A particle in a polyiamond of eight triangles

▲A ▼B ▲C ▼D ▲E ▼F ▲G ▼H

These equilateral triangles of side 1 are joined along their common edges. Bound the lowest eigenvalue λ₁ of the continuum −∇² with hard walls. How much must be known about the higher levels?

Bounds are rounded outwards (lower ones down, upper ones up), and the tabulated levels μ are rounded down and Ritz values up. Gaps come from the printed bounds.

The area is 2√3, so Faber–Krahn gives λ₁ ≥ 5.244. Along the three lattice directions, chord lengths ℓ are at most (4, 1, 1) in A, B, C, D, E, F, G and H. Each chord costs at least π²/ℓ², |∇ψ|² is 2/3 of the three squared derivatives' sum, and no triangle has a smaller Σ1/ℓ² than the first, so λ₁ ≥ (2π²/3)(1/16 + 1 + 1) ≥ 13.57.

Crouzeix–Raviart functions are linear on each triangle and match only at edge midpoints. Their lowest level μ obeys μu = 16u − 4s, where s sums u over the other edges of an edge's two triangles. By Collatz–Wielandt, the largest s/u for any positive u on the 7 inner edges bounds μ from below:

edge | u | s | s/u ≤
AB | 6 | 11 | 1.834
BC | 11 | 6 + 14 = 20 | 1.819
CD | 14 | 11 + 15 = 26 | 1.858
DE | 15 | 14 + 14 = 28 | 1.867
EF | 14 | 15 + 11 = 26 | 1.858
FG | 11 | 14 + 6 = 20 | 1.819
GH | 6 | 11 | 1.834

So μ ≥ 16 − 4×28/15 = 128/15, from DE. Liu's bound 1/λ₁ ≤ 1/μ + (0.1893h)² allows for what such functions miss on triangles of side h. With h = 1 it gives λ₁ ≥ 6.535. From above, take a continuous piecewise linear ψ with these values on the lattice with h = 1/2, where dots lie on the wall:

     ·   ·   ·   ·   ·   ·   ·   ·   ·
   ·   5   9  12  13  12   9   5   ·
 ·   ·   ·   ·   ·   ·   ·   ·   ·

With Σψ² = 669 and Σψψ′ = 618 over neighbouring pairs, λ₁ ≤ 32(2007 − 618)/(2007 + 618) ≤ 16.94. On finer meshes, the same two methods give:

h | edges | μ | lower | upper | gap/upper | time
1/2 | 38 | 12.81 | 11.49 | 16.94 | 32% | 6 ms
1/4 | 172 | 13.56 | 13.16 | 14.57 | 9.7% | 10 ms
1/8 | 728 | 13.745 | 13.64 | 14.00 | 2.6% | 20 ms
1/16 | 2992 | 13.7917 | 13.765 | 13.854 | 0.64% | 0.1 s (also bounding λ₂ to λ₅)

The finest mesh also proves λ₂ ≥ ρ = 15.6. For a normalized trial state u of energy Λ < ρ and a field σ with div σ = −Λu, let η² = ∫|σ − ∇u|². Lehmann–Goerisch gives 1/λ₁ ≤ 1/Λ + ρη²/(Λ²(ρ − Λ)).

degree | triangles | η² | lower | upper Λ | gap/upper | time
2 | 32 | 0.11 | 12.97 | 13.93 | 6.9% | 8 ms
4 | 32 | 8.4×10⁻⁵ | 13.80658 | 13.80732 | 0.0054% | 10 ms
2 | 40, graded | 0.103 | 13.02 | 13.92 | 6.5% | 8 ms
4 | 48, graded | 2.15×10⁻⁵ | 13.80707 | 13.807266 | 0.0014% | 10 ms

Keep degree 4 without grading, whose lowest Ritz values are 13.80732, 15.75, 18.98 and 23.46. With n states, ρ must bound level n + 1 and exceed the n-th of these.

n | source of ρ | ρ | λ₁ ≥ | gap/13.80732
1 | two equal discs (Krahn–Szegő) | 10.4 | no bound | –
1 | h = 1/2 | 12.8 | no bound | –
1 | h = 1/4 | 14.9 | 13.8061 | 0.0088%
1 | h = 1/16 | 15.6 | 13.80658 | 0.0054%
2 | h = 1/16 | 18.8 | 13.80699 | 0.0024%
4 | h = 1/16 | 28.9 | 13.80715 | 0.0012%